Density-matrix bounds for SnCl as its bond stretches, (5e, 5o)

The bond length is set to r = 2, 2.39, 2.9, 3.5, 4.1, 4.8 and 6 Å. At each point H is the Coulomb Hamiltonian of 5 electrons in the 5 natural orbitals of a ²B₂ CASSCF/def2-SVP (core potential on Sn) solution, with 17 inner orbitals (8 a₁, 1 a₂, 4 b₁, 4 b₂) kept full. This finite model is defined by its integrals in double precision, and its lower bounds say nothing about the continuum.

Orbitals at 2.39 Å (C2v labels; main atomic weights):
1 (a₁): σ; Cl 3p 66%, Sn 5s 15%
2 (a₁): σ on Sn; Sn 5s 78%, Sn 5p 13%
3 (b₂), 4 (b₁): Sn 5pπ
5 (a₁): σ*; Sn 5p 61%, Cl 3p 16%, non-valence 13%

E(r) is H's lowest doublet eigenvalue, in millihartree (mEh) from −672.743 hartree. The correlation energy will mean its depth below Φ, the high-spin determinant of these orbitals with most weight in that state. How do the lower bounds hold up along this path, and what do they prove about its shape?

Energy bounds are rounded outwards (lower ones down, upper ones up). The gaps and percentages that follow come from the printed numbers, and are rounded up where marked ≤.

⟨H⟩ is linear in the one- and two-electron density matrices (the moments), so its minimum under conditions that every state obeys is a lower bound, here certified in interval arithmetic. The minimizing moments are called the optimum. With annihilators a, occupations n = a†a and their total N, ⟨B†B⟩ ≥ 0 for any linear combination B of monomials aa (D), a†a† (Q) or a†a (G). For aaa (T1) or a†aa (T2), the three-electron terms cancel in ⟨B†B + BB†⟩ ≥ 0. With S_z = S = 1/2, the sum rules are ⟨X(N↑ − 3)⟩ = ⟨X(N↓ − 2)⟩ = ⟨XS₊⟩ = 0 for X = 1 or a†a.

Full CI gives the trial state Ψ (²B₂), which is numerically exact, so the gaps below are the lower bounds' own slack.
r | natural occupations | weight of Φ | correlation energy | E ≤
2 Å | 1.99 1.96 1.00 0.04 0.01 | 0.97 | 20.4 | 47.966
2.39 Å | 1.99 1.95 1.00 0.04 0.02 | 0.97 | 23.0 | −23.357
2.9 Å | 1.97 1.95 1.00 0.05 0.04 | 0.96 | 28.4 | 2.942
3.5 Å | 1.96 1.86 1.00 0.14 0.04 | 0.90 | 42.9 | 48.935
4.1 Å | 1.97 1.51 1.00 0.49 0.03 | 0.69 | 86.3 | 74.610
4.8 Å | 1.97 1.18 1.00 0.82 0.03 | 0.47 | 138 | 81.795
6 Å | 1.97 1.03 1.00 0.97 0.03 | 0.38 | 179 | 83.335
At 4.8 Å and 6 Å, Φ is a poor reference. It may lie well above the Hartree–Fock determinant, which would make the relative gaps there look smaller.

Lower bounds, with each gap as a share of the correlation energy:
r | DQ | DQG | DQG+T1 | DQG+T1+T2
2 Å | 41.80 (30%) | 47.649 (1.6%) | 47.949 (0.083%) | 47.965 (≤ 0.0050%)
2.39 Å | −31.78 (37%) | −23.852 (2.2%) | −23.381 (0.10%) | −23.358 (≤ 0.0044%)
2.9 Å | −8.83 (41%) | 2.181 (2.7%) | 2.905 (0.13%) | 2.941 (≤ 0.0036%)
3.5 Å | 36.05 (30%) | 48.036 (2.1%) | 48.862 (0.17%) | 48.934 (≤ 0.0024%)
4.1 Å | 61.79 (15%) | 72.997 (1.9%) | 74.524 (0.10%) | 74.609 (≤ 0.0012%)
4.8 Å | 70.25 (8.4%) | 79.908 (1.4%) | 81.779 (0.012%) | 81.794 (≤ 0.00073%)
6 Å | 73.10 (5.7%) | 81.478 (1.0%) | 83.334 (≤ 0.00056%) | 83.334 (≤ 0.00056%)
mean seconds | 0.03 | 0.05 | 0.08 | 0.3

Next is the DQG optimum, uncertified. An eigenvalue is the least value of a condition's mean square over B with coefficients of norm 1 (– if above −10⁻⁵).
r | DQG gap | largest difference from Ψ's occupations | T1 eigenvalue | T2 eigenvalue | gap closed by T1
2 Å | 0.317 | 0.0011 | −0.00064 | −0.0012 | 95%
2.39 Å | 0.495 | 0.0024 | −0.0021 | −0.0031 | 95%
2.9 Å | 0.761 | 0.0050 | −0.0045 | −0.0067 | 95%
3.5 Å | 0.899 | 0.0076 | −0.0057 | −0.0091 | 92%
4.1 Å | 1.613 | 0.020 | −0.013 | −0.020 | 95%
4.8 Å | 1.887 | 0.0099 | −0.014 | −0.020 | 99.2%
6 Å | 1.857 | 0.0099 | −0.014 | −0.020 | 99.9%

At 2.39 Å, Ψ has the leading weights |22100⟩ 0.971, |20120⟩ 0.019, |02102⟩ 0.0049 (digits are occupations of that point's natural orbitals, in order). The DQG optimum violates T1, for example on orbitals 1 [σ], 2 [σ on Sn], 4 [Sn 5pπ] and 5 [σ*]. Take B₁ = a₅↑a₄↓a₄↑, B₂ = a₅↑a₂↓a₂↑ and B₃ = a₅↑a₁↓a₁↑ (braces are anticommutators).
rounded mean of | Ψ | DQG
{B₁†, B₁} = n₄↑n₄↓n₅↑ + (1−n₄↑)(1−n₄↓)(1−n₅↑) = 1 − n₄↑ − n₄↓ − n₅↑ + n₄↑n₄↓ + n₄↑n₅↑ + n₄↓n₅↑ | 0.9713 | 0.9740
{B₂†, B₂} = n₂↑n₂↓n₅↑ + (1−n₂↑)(1−n₂↓)(1−n₅↑) | 0.0244 | 0.0218
{B₃†, B₃} = n₁↑n₁↓n₅↑ + (1−n₁↑)(1−n₁↓)(1−n₅↑) | 0.0020 | 0.0014
{B₁†, B₂} = [n₅↑ + (1−n₅↑)]a†₄↑a†₄↓a₂↓a₂↑ = a†₄↑a†₄↓a₂↓a₂↑ | −0.1377 | −0.1392
{B₁†, B₃} = [n₅↑ + (1−n₅↑)]a†₄↑a†₄↓a₁↓a₁↑ = a†₄↑a†₄↓a₁↓a₁↑ | −0.0045 | −0.0071
{B₂†, B₃} = [n₅↑ + (1−n₅↑)]a†₂↑a†₂↓a₁↓a₁↑ = a†₂↑a†₂↓a₁↓a₁↑ | 0.0037 | 0.0041
For B = B₁ + 6B₂ − 6B₃, the last column gives ⟨B†B + BB†⟩ = 0.9740 + 36×0.0218 + 36×0.0014 − 12×0.1392 + 12×0.0071 − 72×0.0041 = −0.0712, against 0.0569 in Ψ. Alone, this 3×3 block gives E ≥ −23.745, closing 22% of the gap.

That optimum also violates T2, for example on orbitals 1 [σ], 2 [σ on Sn] and 4 [Sn 5pπ]. Take B₁ = a†₄↑a₂↑a₁↑, B₂ = a†₂↓a₄↓a₁↑ and B₃ = a†₁↓a₄↓a₂↑.
rounded mean of | Ψ | DQG
{B₁†, B₁} = n₁↑n₂↑(1−n₄↑) + (1−n₁↑)(1−n₂↑)n₄↑ = n₄↑ + n₁↑n₂↑ − n₁↑n₄↑ − n₂↑n₄↑ | 0.9715 | 0.9741
{B₂†, B₂} = n₁↑(1−n₂↓)n₄↓ + (1−n₁↑)n₂↓(1−n₄↓) | 0.0242 | 0.0221
{B₃†, B₃} = (1−n₁↓)n₂↑n₄↓ + n₁↓(1−n₂↑)(1−n₄↓) | 0.0020 | 0.0016
{B₁†, B₂} = [n₁↑ + (1−n₁↑)]a†₂↑a†₂↓a₄↓a₄↑ = a†₂↑a†₂↓a₄↓a₄↑ | −0.1377 | −0.1392
{B₁†, B₃} = −[n₂↑ + (1−n₂↑)]a†₁↑a†₁↓a₄↓a₄↑ = −a†₁↑a†₁↓a₄↓a₄↑ | 0.0045 | 0.0071
{B₂†, B₃} = −[n₄↓ + (1−n₄↓)]a†₁↑a†₁↓a₂↓a₂↑ = −a†₁↑a†₁↓a₂↓a₂↑ | −0.0037 | −0.0041
For B = B₁ + 6B₂ + 7B₃, the last column gives ⟨B†B + BB†⟩ = 0.9741 + 36×0.0221 + 49×0.0016 − 12×0.1392 + 14×0.0071 − 84×0.0041 = −0.0673, against 0.0405 in Ψ. Alone, this 3×3 block gives E ≥ −23.794, closing 12% of the gap.

At 4.8 Å, where the DQG gap is largest in mEh, Ψ has the leading weights |22100⟩ 0.474, |20120⟩ 0.292, |21110⟩ 0.217. The DQG optimum violates T1, for example on orbitals 1 [Sn 5sσ], 2 [σ], 4 [σ*] and 5 [Sn 5pπ]. Take B₁ = a₅↓a₂↓a₁↑ and B₂ = a₅↓a₄↑a₁↓.
rounded mean of | Ψ | DQG
{B₁†, B₁} = n₁↑n₂↓n₅↓ + (1−n₁↑)(1−n₂↓)(1−n₅↓) = 1 − n₁↑ − n₂↓ − n₅↓ + n₁↑n₂↓ + n₁↑n₅↓ + n₂↓n₅↓ | 0.000 | 0.006
{B₂†, B₂} = n₁↓n₄↑n₅↓ + (1−n₁↓)(1−n₄↑)(1−n₅↓) | 0.000 | 0.001
{B₁†, B₂} = [n₅↓ + (1−n₅↓)]a†₁↑a†₂↓a₄↑a₁↓ = a†₁↑a†₂↓a₄↑a₁↓ | 0.000 | −0.012
In the last column the cross term's size exceeds the Cauchy–Schwarz limit √(0.006×0.001) = 0.002. For B = B₁ + B₂, ⟨B†B + BB†⟩ = 0.006 + 0.001 − 2×0.012 = −0.017, against 0.000 in Ψ. Alone, this 2×2 block gives E ≥ 80.701, closing 42% of the gap.

That optimum also violates T2, for example on orbitals 1 [Sn 5sσ], 2 [σ], 4 [σ*] and 5 [Sn 5pπ]. Take B₁ = a†₄↑a₅↓a₁↑ and B₂ = a†₂↓a₅↓a₁↓.
rounded mean of | Ψ | DQG
{B₁†, B₁} = n₁↑(1−n₄↑)n₅↓ + (1−n₁↑)n₄↑(1−n₅↓) = n₄↑ − n₁↑n₄↑ + n₁↑n₅↓ − n₄↑n₅↓ | 0.000 | 0.006
{B₂†, B₂} = n₁↓(1−n₂↓)n₅↓ + (1−n₁↓)n₂↓(1−n₅↓) | 0.000 | 0.001
{B₁†, B₂} = −[n₅↓ + (1−n₅↓)]a†₁↑a†₂↓a₄↑a₁↓ = −a†₁↑a†₂↓a₄↑a₁↓ | 0.000 | 0.012
In the last column the cross term's size exceeds the Cauchy–Schwarz limit √(0.006×0.001) = 0.002. For B = B₁ − B₂, ⟨B†B + BB†⟩ = 0.006 + 0.001 − 2×0.012 = −0.017, against 0.000 in Ψ. Alone, this 2×2 block gives E ≥ 80.618, closing 38% of the gap.

At 6 Å, Ψ has the leading weights |22100⟩ 0.385, |20120⟩ 0.354, |21110⟩ 0.245. The DQG optimum violates T2, for example on orbitals 1 [Sn 5sσ], 2 [σ], 4 [σ*] and 5 [Sn 5pπ]. Take B₁ = a†₄↑a₅↓a₁↑ and B₂ = a†₂↓a₅↓a₁↓.
rounded mean of | Ψ | DQG
{B₁†, B₁} = n₁↑(1−n₄↑)n₅↓ + (1−n₁↑)n₄↑(1−n₅↓) = n₄↑ − n₁↑n₄↑ + n₁↑n₅↓ − n₄↑n₅↓ | 0.000 | 0.003
{B₂†, B₂} = n₁↓(1−n₂↓)n₅↓ + (1−n₁↓)n₂↓(1−n₅↓) | 0.000 | 0.001
{B₁†, B₂} = −[n₅↓ + (1−n₅↓)]a†₁↑a†₂↓a₄↑a₁↓ = −a†₁↑a†₂↓a₄↑a₁↓ | 0.000 | 0.012
In the last column the cross term's size exceeds the Cauchy–Schwarz limit √(0.003×0.001) = 0.002. For B = B₁ − B₂, ⟨B†B + BB†⟩ = 0.003 + 0.001 − 2×0.012 = −0.020, against 0.000 in Ψ. Alone, this 2×2 block, the better of two tried, gives E ≥ 82.242, closing 41% of the gap.

One point's lower bound and another's upper bound enclose E(6 Å) − E(2.39 Å), which the trial energies put at 106.692.
conditions | at least | at most | width over that
DQG | 81.478 − (−23.357) = 104.835 | 83.335 − (−23.852) = 107.187 | 2.2%
DQG+T1 | 83.334 − (−23.357) = 106.691 | 83.335 − (−23.381) = 106.716 | 0.023%
DQG+T1+T2 | 83.334 − (−23.357) = 106.691 | 83.335 − (−23.358) = 106.693 | 0.0019%
DQ proves that 2.39 Å is the lowest of these points in this orbital space.